Stability against breakup of charges (−1, −1, −1, +3) of masses (10, 5, 5, 1) in a plane

Four point charges move in a continuous plane, with H = Σ pᵢ²/2mᵢ + Σᵢ<ⱼ qᵢqⱼ/rᵢⱼ and ħ = 1. Particles 1 to 4 have charges −1, −1, −1, +3 and masses 10, 5, 5, 1. E is the bottom of the spectrum, at zero total momentum, with identical particles symmetric in space. Labels such as 14 name groups of particles. Is there a bound state, and by how much?

All bounds are rounded outwards (lower ones down, upper ones up). Percentages come from the printed numbers and, except the first trial function's, are rounded down.

By the HVZ theorem the continuum starts at the lowest breakup into two fragments. A trial energy proves binding only against lower bounds on those. A fragment with no attraction counts as 0, and a pair with attraction −g/r and ν = 1/mᵢ + 1/mⱼ has −2g²/ν. Triples are bounded below by a verified local energy (Barta) or by their pairs. Upper bounds come from Gaussians or from their own breakups. Rounded outwards:
14: g = 3, ν = 1.1, energy [−16.364, −16.363]
24, 34: g = 3, ν = 1.2, energy −15
124, 134: [−29.715, −29.546], at least 80% below its pair 14
234: [−27.801, −27.675], at least 84% below its pair 24

The breakups, up to symmetry, are:
fragments | their charges | energy
124 + 3 | +1, −1 | [−29.715, −29.546]
234 + 1 | +1, −1 | [−27.801, −27.675]
14 + 23 | +2, −2 | [−16.364, −16.363]
12 + 34 | −2, +2 | −15
123 + 4 | −3, +3 | 0
The lowest is 124 + 3. If the lowest breakup has oppositely charged fragments, their 1/r tail binds them. Here every breakup is of that type. So the system is bound whatever a trial function gives.

A first trial function is exp(−Σ aᵢⱼrᵢⱼ²), with a₁₄ = 8.3, a₂₄ = a₃₄ = 5.1 and the rest zero. Its kinetic energy is Σaν ≈ (8.3 × 1.1 + 2 × 5.1 × 1.2) ≈ 21.4. Each ⟨1/r⟩ is √(2π/Ω), where Ω is the pair's resistance in a network of conductances aᵢⱼ: Ω₁₂ = Ω₁₃ = 0.3166, Ω₁₄ = 0.1205, Ω₂₃ = 0.3922, Ω₂₄ = Ω₃₄ = 0.1961. The potential energy is 2 × 4.455 − 3 × 7.221 + 4.003 − 6 × 5.660 ≈ −42.7. The total, about −21.3, is 28% short of −29.715.

Sums of such Gaussians, symmetrized and with every aᵢⱼ locally optimized as a random search adds terms, under a growing cap on their widths, give in ball arithmetic the upper bounds U. Margins are relative, and rounded down.
Gaussians | U | margin below −29.715 | below −29.546 (no proof) | seconds
1 | −28.9 | −2.75% | −2.19% | 0.02
3 | −34.5 | 16.1% | 16.7% | 0.05
8 | −36.3 | 22.1% | 22.8% | 0.2
20 | −36.771 | 23.7% | 24.4% | 0.9
60 | −36.846 | 23.9% | 24.7% | 3.1
200 | −36.851 | 24.0% | 24.7% | 12

U first passes −29.715 with three Gaussians. The system is bound, by at least 7.13. A separate splitting of H into triples gives E ≥ −40.70, so the binding energy is at most 11.2.

In the last trial state (⟨1/r⟩ is rounded so as to raise the energy, and ⟨r⟩ is uncertified):
pairs | qᵢqⱼ | ⟨1/r⟩ | ⟨r⟩ | ⟨r⟩ of the pair alone
12, 13 | +1 | 7.2012 | 0.212 | –
14 | −3 | 11.493 | 0.166 | 0.183
23 | +1 | 6.4219 | 0.241 | –
24, 34 | −3 | 10.008 | 0.192 | 0.200